# Selected configuration interaction with a rigorous bound on everything left out: 4 electrons in 5 orbitals of [CH₂=CH···H···CHO]⁺ with H1 1.08 Å from C2 and 2.39 Å from C7

The reacting complex [CH₂=CH···H···CHO]⁺, with H1 1.08 Å from C2 and 2.39 Å from C7, in a straight line. It lies in the xy plane. Bond lengths in Å: C7–O 1.19. We keep 4 electrons in 5 localized RHF/6-31G orbitals, and freeze the other 26. Filled in the mean field: 1 = σ(H1–C2), 2 = πz(C7–O). Empty: 3 = σ*(H1–C2), 4 = πz*(C7–O), 5 = π*(C7–O). The exchange integrals (pq|pq) listed below are rounded up, to keep the repulsion positive.

H = Σ h_pq E_pq + ½ Σ (pq|rs) (E_pq E_rs − δ_qr E_ps), where E_pq = a†_p↑ a_q↑ + a†_p↓ a_q↓. It is defined by these rounded integrals, in units of 5 millihartree, with h_pq = h_qp and (pq|rs) = (qp|rs) = (rs|pq). Any others are zero.
h11 = −369, h22 = −381, h33 = −184, h44 = −293, h55 = −322, h13 = −11, h15 = 1, h24 = 16, h35 = 8
(11|11) = 134, (11|22) = 33, (11|33) = 128, (11|44) = 38, (11|55) = 42, (22|22) = 126, (22|33) = 32, (22|44) = 105, (22|55) = 101, (33|33) = 131, (33|44) = 37, (33|55) = 42, (44|44) = 112, (44|55) = 103, (55|55) = 116
(13|13) = 32, (14|14) = 1, (15|15) = 3, (24|24) = 32, (25|25) = 4, (35|35) = 1, (45|45) = 6
(11|13) = 2, (11|15) = 11, (11|24) = 4, (11|35) = 1, (22|13) = 4, (22|15) = −6, (22|24) = −24, (22|35) = 2, (33|13) = −1, (33|15) = 10, (33|24) = 4, (33|35) = 1, (44|13) = 5, (44|15) = −6, (44|24) = 4, (44|35) = 3, (55|13) = 7, (55|15) = −7, (55|24) = −1, (55|35) = 3
(13|24) = 1, (13|35) = 3, (14|45) = −1, (24|35) = 1, (25|45) = 1

Proved bounds are rounded outwards, and the gaps between them come from the printed numbers. Means, estimates and other approximate numbers below are rounded one at a time, so a list of them can miss its exact total in the last digit, and one that shows as zero may just be small.

Let E be the lowest energy of 4 electrons with total spin 0. Diagonalizing H among a few configurations gives an upper bound, and second-order perturbation theory estimates what the others add. The aim is to turn that estimate into a lower bound, without using any matrix element between two of the others. Write n1 = E_11, T12 = E_12 + E_21 and so on.

## A cheap bound that depends only on the occupations

Let δn = n − (2, 2, 0, 0, 0), and let X_pq be δn_p for p = q and T_pq for p < q. Let W = ½ Σ (pq|rs) X_pq X_rs, summed over p ≤ q and r ≤ s. Then H − W is a one-electron operator, which is h plus the mean field's Hartree potential, less its Hartree energy and the self-interaction ½ Σ (pr|rq) E_pq:
H − W = −1180 − 120 δn1 − 144 δn2 + 54 δn3 − 82.5 δn4 − 101 δn5 + 0.5 T13 + 8 T15 − 14.5 T24 + 12 T35
Completing the square on each T in W leaves a screened repulsion between the δn alone. Rounded, with its diagonal lowered until an exact Cholesky factorization shows that W − W′ is a sum of squares, it is
W′ = 45.5 δn1² + 43.5 δn2² + 47.5 δn3² + 44.5 δn4² + 44.5 δn5² + 55 δn1 δn2 + 90 δn1 δn3 + 57 δn1 δn4 + 65 δn1 δn5 + 52 δn2 δn3 + 87 δn2 δn4 + 77 δn2 δn5 + 53 δn3 δn4 + 62 δn3 δn5 + 80 δn4 δn5
Squaring a_p ± a_q and its adjoint shows that ±T_pq is at most n_p + n_q, at most 4 − n_p − n_q, and so at most 2. Bound each T in H − W by the first of these if the mean field puts fewer than two electrons in p and q, by the second if it puts more, and otherwise by 2. Then H ≥ M, where
M = −1226 − 120 δn1 − 144 δn2 + 42 δn3 − 82.5 δn4 − 113 δn5 + W′

From here on, write the occupations in a row, and measure energies from that of the mean-field determinant 22000, which is −1108. M is −118 there, so it is a poor bound by itself. But it is positive for most occupations, and only ten of the 45 ways to occupy the orbitals with this spin have M ≤ 0:
22000: −118, 21010: −55.5, 21001: −76, 20011: −10.5, 20002: −12, 12010: −47.5, 12001: −86, 11011: −22.5, 11002: −42, 02002: −4

## Completing the square on the coupling

Let P project on some chosen occupations, with all their spin couplings, and Q on the rest. Take an energy L below the M of all the rest, and let D = Q (M − L) Q and C = Q H P. Then
H − L = (D + C)† D⁻¹ (D + C) + Q (H − M) Q + [P (H − L) P − C† D⁻¹ C].
The first two terms are nonnegative, so E ≥ L whenever the small matrix in brackets is. That matrix is second-order perturbation theory, with M in its denominators in place of the true energies. In each round below, the matrix in brackets was checked to be positive in exact arithmetic, and the upper bound, which is the lowest eigenvalue of PHP rounded up, was checked too. We stop if the two bounds differ by less than 1 millihartree plus 12% of the upper bound's size. Start with P as the occupations just listed.

## Round 1

P has eleven states. The upper bound is −0.14, and the highest L that works is −35.19. The lowest eigenvector x of the matrix in brackets has its main weights of about 0.93 on 22000 and 0.07 on 21010.
For the main occupations outside P, the table shows the length v of the part of Hx that has them, the mean energy H̄ of that part, and how much it lowers the energy of x in perturbation theory and in the bound. The table has up to ten of them, those for which its last column is largest.

| occupations | v | H̄ | M | v²/(H̄ − L) | v²/(M − L) |
| --- | --- | --- | --- | --- | --- |
| 20020 | 41.40 | 180.0 | 9 | 7.96 | 38.79 |
| 12100 | 0.81 | 209.0 | 47 | 0.00 | 0.01 |
| 11110 | 1.92 | 317.4 | 108.5 | 0.01 | 0.03 |
| 10120 | 0.53 | 390.0 | 172 | 0.00 | 0.00 |
| 02200 | 30.85 | 363.0 | 218 | 2.39 | 3.76 |
| 02101 | 0.16 | 271.0 | 77 | 0.00 | 0.00 |
| 02020 | 0.92 | 354.0 | 89 | 0.00 | 0.01 |
| 01210 | 8.48 | 472.0 | 278.5 | 0.14 | 0.23 |
| 01012 | 0.93 | 441.0 | 60.5 | 0.00 | 0.01 |
| 00022 | 0.24 | 506.0 | 127 | 0.00 | 0.00 |

Summed over everything outside P, with unrounded values, the energy of x is lowered by about 10.52 in perturbation theory and by 42.83 in the bound.
In the table, the difference is largest for 20020, so move that into P.

## Round 2

P has twelve states. The upper bound is −6.03, and the highest L that works is −10.53. The lowest eigenvector x of the matrix in brackets has its main weights of about 0.96 on 22000 and 0.03 on 20020.

| occupations | v | H̄ | M | v²/(H̄ − L) | v²/(M − L) |
| --- | --- | --- | --- | --- | --- |
| 12100 | 1.29 | 209.0 | 47 | 0.01 | 0.03 |
| 11110 | 1.59 | 317.5 | 108.5 | 0.01 | 0.02 |
| 10021 | 0.37 | 263.0 | 43 | 0.00 | 0.00 |
| 02200 | 31.39 | 363.0 | 218 | 2.64 | 4.31 |
| 02020 | 0.93 | 354.0 | 89 | 0.00 | 0.01 |
| 01210 | 1.98 | 472.0 | 278.5 | 0.01 | 0.01 |
| 01012 | 0.35 | 441.0 | 60.5 | 0.00 | 0.00 |
| 00220 | 5.75 | 545.0 | 341 | 0.06 | 0.09 |
| 00202 | 0.66 | 509.0 | 324 | 0.00 | 0.00 |
| 00022 | 0.84 | 506.0 | 127 | 0.00 | 0.01 |

Summed over everything outside P, with unrounded values, the energy of x is lowered by about 2.73 in perturbation theory and by 4.49 in the bound.
In the table, the difference is largest for 02200, so move that into P.

## Round 3

P has 13 states. The upper bound is −8.68, and the highest L that works is −9.00. The lowest eigenvector x of the matrix in brackets has its main weights of about 0.95 on 22000 and 0.03 on 20020.

Summed over everything outside P, with unrounded values, the energy of x is lowered by about 0.17 in perturbation theory and by 0.32 in the bound.
The two bounds are now close, so stop here.

## Result

So −1117.00 ≤ E ≤ −1116.68 is proved for this Hamiltonian. The window is 0.32 wide (about 1.6 millihartree), against the 8.68 by which the upper bound lies below the mean-field determinant. Diagonalizing in floating point gives E ≈ −1116.85, which isn't part of the proof.

# The same method for 4 electrons in 5 orbitals of [CH₂=CH···H···CHO]⁺ with H1 1.31 Å from C2 and 1.33 Å from C7

The reacting complex [CH₂=CH···H···CHO]⁺, with H1 1.31 Å from C2 and 1.33 Å from C7, in a straight line. Bond lengths in Å: C7–O 1.19. We keep 4 electrons in 5 localized RHF/6-31G orbitals, and freeze the other 26. Filled in the mean field: 1 = σ(C2–H1–C7), 2 = π(C7–O). Empty: 3 = σ*(H1–C2), 4 = π*(C7–O), 5 = σ*(H1–C7–O). The exchange integrals (pq|pq) listed below are rounded up, to keep the repulsion positive.

H = Σ h_pq E_pq + ½ Σ (pq|rs) (E_pq E_rs − δ_qr E_ps), where E_pq = a†_p↑ a_q↑ + a†_p↓ a_q↓. It is defined by these rounded integrals, in millihartree, with h_pq = h_qp and (pq|rs) = (qp|rs) = (rs|pq). Any others are zero.
h11 = −2072, h22 = −1981, h33 = −1130, h44 = −1666, h55 = −1561, h13 = −155, h15 = 63, h24 = −22, h35 = 252
(11|11) = 569, (11|22) = 285, (11|33) = 495, (11|44) = 334, (11|55) = 490, (22|22) = 585, (22|33) = 218, (22|44) = 538, (22|55) = 433, (33|33) = 612, (33|44) = 241, (33|55) = 357, (44|44) = 561, (44|55) = 487, (55|55) = 594
(12|12) = 5, (13|13) = 115, (14|14) = 11, (15|15) = 112, (23|23) = 2, (24|24) = 173, (25|25) = 13, (34|34) = 2, (35|35) = 34, (45|45) = 24
(11|13) = 65, (11|15) = 68, (11|24) = 64, (11|35) = 66, (22|13) = 46, (22|15) = −69, (22|24) = −98, (22|35) = −31, (33|13) = −61, (33|15) = 88, (33|24) = 27, (33|35) = 53, (44|13) = 58, (44|15) = −87, (44|24) = −3, (44|35) = −22, (55|13) = 96, (55|15) = −45, (55|24) = 58, (55|35) = 22
(12|14) = 7, (12|23) = 1, (12|25) = −6, (12|34) = 1, (12|45) = −9, (13|15) = 5, (13|24) = 16, (13|35) = 26, (14|23) = 1, (14|25) = −8, (14|34) = 2, (14|45) = −14, (15|24) = −24, (15|35) = 46, (23|25) = −2, (23|45) = 1, (24|35) = 17, (25|45) = 10, (34|45) = −3

Let E be the lowest energy of 4 electrons with total spin 0.

## A cheap bound that depends only on the occupations

Let δn = n − (2, 2, 0, 0, 0), and let X_pq be δn_p for p = q and T_pq for p < q. Let W = ½ Σ (pq|rs) X_pq X_rs, summed over p ≤ q and r ≤ s. Then H − W is a one-electron operator, which is h plus the mean field's Hartree potential, less its Hartree energy and the self-interaction ½ Σ (pr|rq) E_pq:
H − W = −6248 − 770 δn1 − 630 δn2 − 86.5 δn3 − 307.5 δn4 − 103.5 δn5 + 40.5 T13 + 46.5 T15 − 48 T24 + 284.5 T35
Completing the square on each T in W leaves a screened repulsion between the δn alone. Rounded, with its diagonal lowered until an exact Cholesky factorization shows that W − W′ is a sum of squares, it is
W′ = 215 δn1² + 215.5 δn2² + 206 δn3² + 224.5 δn4² + 225 δn5² + 342 δn1 δn2 + 403 δn1 δn3 + 355 δn1 δn4 + 416 δn1 δn5 + 327 δn2 δn3 + 432 δn2 δn4 + 379 δn2 δn5 + 338 δn3 δn4 + 386 δn3 δn5 + 394 δn4 δn5
Squaring a_p ± a_q and its adjoint shows that ±T_pq is at most n_p + n_q, at most 4 − n_p − n_q, and so at most 2. Bound each T in H − W by the first of these if the mean field puts fewer than two electrons in p and q, by the second if it puts more, and otherwise by 2. Then H ≥ M, where
M = −6518 − 770 δn1 − 630 δn2 − 371 δn3 − 307.5 δn4 − 388 δn5 + W′

From here on, write the occupations in a row, and measure energies from that of the mean-field determinant 22000, which is −5822. M is −696 there, so it is a poor bound by itself. But it is positive for most occupations, and only ten of the 45 ways to occupy the orbitals with this spin have M ≤ 0:
22000: −696, 21100: −342.5, 21010: −365.5, 21001: −392.5, 20110: −2, 20020: −19, 20011: −48, 12100: −279, 12010: −149, 12001: −290

## Completing the square on the coupling

In each round below, the matrix in brackets was checked to be positive in exact arithmetic, and the upper bound, which is the lowest eigenvalue of PHP rounded up, was checked too. Start with P as the occupations just listed.

## Round 1

P has ten states. The upper bound is −37.5, and the highest L that works is −135.6. The lowest eigenvector x of the matrix in brackets has its main weights of about 0.96 on 22000 and 0.03 on 20020.

| occupations | v | H̄ | M | v²/(H̄ − L) | v²/(M − L) |
| --- | --- | --- | --- | --- | --- |
| 20002 | 8.9 | 1455 | 34 | 0.0 | 0.5 |
| 11110 | 28.1 | 1356 | 49.5 | 0.5 | 4.3 |
| 11011 | 38.4 | 1269 | 42.5 | 1.0 | 8.3 |
| 10120 | 15.3 | 1596 | 394 | 0.1 | 0.4 |
| 02200 | 122.8 | 1665 | 174 | 8.4 | 48.7 |
| 02020 | 9.5 | 1480 | 567 | 0.1 | 0.1 |
| 02002 | 108.7 | 1623 | 164 | 6.7 | 39.4 |
| 01012 | 6.4 | 2161 | 498.5 | 0.0 | 0.1 |
| 00220 | 21.2 | 2363 | 843 | 0.2 | 0.5 |
| 00022 | 20.6 | 2423 | 849 | 0.2 | 0.4 |

Summed over everything outside P, with unrounded values, the energy of x is lowered by about 17.3 in perturbation theory and by 102.8 in the bound.
In the table, the difference is largest for 02200 and 02002, so move those into P.

## Round 2

P has twelve states. The upper bound is −51.8, and the highest L that works is −86.4. The lowest eigenvector x of the matrix in brackets has its main weights of about 0.90 on 22000, 0.04 on 20020, 0.03 on 02200 and 0.02 on 02002.

| occupations | v | H̄ | M | v²/(H̄ − L) | v²/(M − L) |
| --- | --- | --- | --- | --- | --- |
| 20002 | 7.5 | 1455 | 34 | 0.0 | 0.5 |
| 11110 | 21.3 | 1351 | 49.5 | 0.3 | 3.3 |
| 11011 | 33.2 | 1197 | 42.5 | 0.9 | 8.6 |
| 10120 | 14.0 | 1596 | 394 | 0.1 | 0.4 |
| 02101 | 98.3 | 1432 | 124 | 6.4 | 45.9 |
| 01210 | 21.0 | 2152 | 500.5 | 0.2 | 0.8 |
| 01111 | 9.1 | 1940 | 454.5 | 0.0 | 0.2 |
| 01012 | 11.6 | 2161 | 498.5 | 0.1 | 0.2 |
| 00220 | 50.8 | 2363 | 843 | 1.1 | 2.8 |
| 00022 | 47.4 | 2423 | 849 | 0.9 | 2.4 |

Summed over everything outside P, with unrounded values, the energy of x is lowered by about 10.0 in perturbation theory and by 65.1 in the bound.
In the table, the difference is largest for 02101, so move that into P.

## Round 3

P has 13 states. The upper bound is −52.7, and the highest L that works is −72.2. The lowest eigenvector x of the matrix in brackets has its main weights of about 0.94 on 22000 and 0.04 on 20020.

| occupations | v | H̄ | M | v²/(H̄ − L) | v²/(M − L) |
| --- | --- | --- | --- | --- | --- |
| 20002 | 8.7 | 1455 | 34 | 0.0 | 0.7 |
| 11110 | 24.8 | 1354 | 49.5 | 0.4 | 5.1 |
| 11011 | 35.9 | 1238 | 42.5 | 1.0 | 11.2 |
| 10120 | 11.5 | 1596 | 394 | 0.1 | 0.3 |
| 10021 | 8.3 | 1627 | 391 | 0.0 | 0.1 |
| 02020 | 6.8 | 1480 | 567 | 0.0 | 0.1 |
| 01210 | 14.3 | 2152 | 500.5 | 0.1 | 0.4 |
| 01012 | 9.1 | 2161 | 498.5 | 0.0 | 0.1 |
| 00220 | 35.5 | 2363 | 843 | 0.5 | 1.4 |
| 00022 | 32.9 | 2423 | 849 | 0.4 | 1.2 |

Summed over everything outside P, with unrounded values, the energy of x is lowered by about 2.7 in perturbation theory and by 20.6 in the bound.
In the table, the difference is largest for 11110 and 11011, so move those into P.

## Round 4

P has 17 states. The upper bound is −54.3, and the highest L that works is −61.1. The lowest eigenvector x of the matrix in brackets has its main weights of about 0.79 on 21100, 0.17 on 21001 and 0.03 on 20110.
So L is now limited by a state that is unlike the mean field. What lowers it most is its coupling to 11101, whose M is 70.6 above L.

Summed over everything outside P, with unrounded values, the energy of x is lowered by about 35.9 in perturbation theory and by 529.6 in the bound.
The two bounds are now close, so stop here.

## Result

So −5883.1 ≤ E ≤ −5876.3 is proved for this Hamiltonian. The window is 6.8 millihartree wide, against the 54.3 by which the upper bound lies below the mean-field determinant. Diagonalizing in floating point gives E ≈ −5877.9, which isn't part of the proof.

# The same method for 4 electrons in 5 orbitals of [CH₂=CH···H···CHO]⁺ with H1 2.37 Å from C2 and 1.11 Å from C7

The reacting complex [CH₂=CH···H···CHO]⁺, with H1 2.37 Å from C2 and 1.11 Å from C7, in a straight line. It lies in the xy plane. Bond lengths in Å: C7–O 1.19. We keep 4 electrons in 5 localized RHF/6-31G orbitals, and freeze the other 26. Filled in the mean field: 1 = σ(H1–C7), 2 = πz(C7–O). Empty: 3 = p(C2), 4 = πz*(C7–O), 5 = σ*(H1–C7). The exchange integrals (pq|pq) listed below are rounded up, to keep the repulsion positive.

H = Σ h_pq E_pq + ½ Σ (pq|rs) (E_pq E_rs − δ_qr E_ps), where E_pq = a†_p↑ a_q↑ + a†_p↓ a_q↓. It is defined by these rounded integrals, in units of 5 millihartree, with h_pq = h_qp and (pq|rs) = (qp|rs) = (rs|pq). Any others are zero.
h11 = −451, h22 = −391, h33 = −185, h44 = −337, h55 = −286, h13 = 24, h15 = 28, h24 = −16, h35 = −20
(11|11) = 133, (11|22) = 71, (11|33) = 47, (11|44) = 84, (11|55) = 124, (22|22) = 113, (22|33) = 30, (22|44) = 107, (22|55) = 77, (33|33) = 122, (33|44) = 32, (33|55) = 46, (44|44) = 112, (44|55) = 90, (55|55) = 126
(12|12) = 3, (13|13) = 4, (14|14) = 6, (15|15) = 31, (24|24) = 35, (25|25) = 3, (35|35) = 2, (45|45) = 5
(11|13) = −13, (11|15) = 1, (11|24) = 19, (11|35) = −2, (22|13) = −5, (22|15) = −15, (22|24) = −18, (22|35) = 4, (33|13) = 9, (33|15) = 8, (33|24) = 3, (33|35) = −5, (44|13) = −7, (44|15) = −20, (44|24) = −3, (44|35) = 3, (55|13) = −11, (55|15) = −2, (55|24) = 17, (55|35) = −1
(12|14) = 4, (12|25) = −2, (12|45) = −3, (13|24) = −2, (14|25) = −3, (14|45) = −4, (15|24) = −6, (15|35) = −4, (24|35) = −1, (25|45) = 3

Let E be the lowest energy of 4 electrons with total spin 0.

## A cheap bound that depends only on the occupations

Let δn = n − (2, 2, 0, 0, 0), and let X_pq be δn_p for p = q and T_pq for p < q. Let W = ½ Σ (pq|rs) X_pq X_rs, summed over p ≤ q and r ≤ s. Then H − W is a one-electron operator, which is h plus the mean field's Hartree potential, less its Hartree energy and the self-interaction ½ Σ (pr|rq) E_pq:
H − W = −1239 − 131.5 δn1 − 100 δn2 − 95 δn3 − 34 δn4 + 32.5 δn5 − 8 T13 + 3.5 T15 − 7 T24 − 13 T35
Completing the square on each T in W leaves a screened repulsion between the δn alone. Rounded, with its diagonal lowered until an exact Cholesky factorization shows that W − W′ is a sum of squares, it is
W′ = 41.5 δn1² + 40 δn2² + 43 δn3² + 41 δn4² + 45 δn5² + 65 δn1 δn2 + 70 δn1 δn3 + 66 δn1 δn4 + 83 δn1 δn5 + 54 δn2 δn3 + 81 δn2 δn4 + 71 δn2 δn5 + 55 δn3 δn4 + 67 δn3 δn5 + 73 δn4 δn5
Squaring a_p ± a_q and its adjoint shows that ±T_pq is at most n_p + n_q, at most 4 − n_p − n_q, and so at most 2. Bound each T in H − W by the first of these if the mean field puts fewer than two electrons in p and q, by the second if it puts more, and otherwise by 2. Then H ≥ M, where
M = −1276 − 131.5 δn1 − 100 δn2 − 108 δn3 − 34 δn4 + 19.5 δn5 + W′

From here on, write the occupations in a row, and measure energies from that of the mean-field determinant 22000, which is −1160. M is −116 there, so it is a poor bound by itself. But it is positive for most occupations, and only ten of the 45 ways to occupy the orbitals with this spin have M ≤ 0:
22000: −116, 21100: −95, 21010: −50, 20200: −16, 20110: −29, 12100: −78, 12010: −2, 11200: −30, 11110: −12, 02200: −11

## Completing the square on the coupling

In each round below, the matrix in brackets was checked to be positive in exact arithmetic, and the upper bound, which is the lowest eigenvalue of PHP rounded up, was checked too. Start with P as the occupations just listed.

## Round 1

P has eleven states. The upper bound is −0.12, and the highest L that works is −32.47. The lowest eigenvector x of the matrix in brackets has its main weights of about 0.98 on 22000 and 0.02 on 21010.

| occupations | v | H̄ | M | v²/(H̄ − L) | v²/(M − L) |
| --- | --- | --- | --- | --- | --- |
| 20020 | 37.30 | 153.0 | 16 | 7.50 | 28.70 |
| 20002 | 3.50 | 379.0 | 179 | 0.03 | 0.06 |
| 12001 | 0.43 | 199.0 | 38.5 | 0.00 | 0.00 |
| 11011 | 11.05 | 276.2 | 105.5 | 0.40 | 0.88 |
| 10120 | 0.85 | 239.0 | 54 | 0.00 | 0.01 |
| 10021 | 1.12 | 353.0 | 172.5 | 0.00 | 0.01 |
| 02020 | 5.26 | 287.0 | 145 | 0.09 | 0.16 |
| 02002 | 30.80 | 347.0 | 200 | 2.50 | 4.08 |
| 01210 | 1.22 | 450.0 | 55 | 0.00 | 0.02 |
| 01012 | 3.77 | 454.0 | 268 | 0.03 | 0.05 |

Summed over everything outside P, with unrounded values, the energy of x is lowered by about 10.55 in perturbation theory and by 33.97 in the bound.
In the table, the difference is largest for 20020, so move that into P.

## Round 2

P has twelve states. The upper bound is −7.89, and the highest L that works is −13.36. The lowest eigenvector x of the matrix in brackets has its main weights of about 0.95 on 22000 and 0.04 on 20020.

| occupations | v | H̄ | M | v²/(H̄ − L) | v²/(M − L) |
| --- | --- | --- | --- | --- | --- |
| 20002 | 2.03 | 379.0 | 179 | 0.01 | 0.02 |
| 12001 | 1.16 | 199.0 | 38.5 | 0.01 | 0.03 |
| 11011 | 9.70 | 255.3 | 105.5 | 0.35 | 0.79 |
| 10021 | 1.72 | 353.0 | 172.5 | 0.01 | 0.02 |
| 02020 | 5.00 | 287.0 | 145 | 0.08 | 0.16 |
| 02002 | 30.30 | 347.0 | 200 | 2.55 | 4.30 |
| 01210 | 1.25 | 450.0 | 55 | 0.00 | 0.02 |
| 01012 | 1.09 | 454.0 | 268 | 0.00 | 0.00 |
| 00220 | 1.32 | 478.0 | 121 | 0.00 | 0.01 |
| 00022 | 6.56 | 502.0 | 336 | 0.08 | 0.12 |

Summed over everything outside P, with unrounded values, the energy of x is lowered by about 3.10 in perturbation theory and by 5.48 in the bound.
In the table, the difference is largest for 11011 and 02002, so move those into P.

## Round 3

P has 15 states. The upper bound is −10.81, and the highest L that works is −11.40. The lowest eigenvector x of the matrix in brackets has its main weights of about 0.94 on 22000 and 0.05 on 20020.

Summed over everything outside P, with unrounded values, the energy of x is lowered by about 0.33 in perturbation theory and by 0.60 in the bound.
The two bounds are now close, so stop here.

## Result

So −1171.40 ≤ E ≤ −1170.81 is proved for this Hamiltonian. The window is 0.59 wide (about 2.9 millihartree), against the 10.81 by which the upper bound lies below the mean-field determinant. Diagonalizing in floating point gives E ≈ −1171.14, which isn't part of the proof.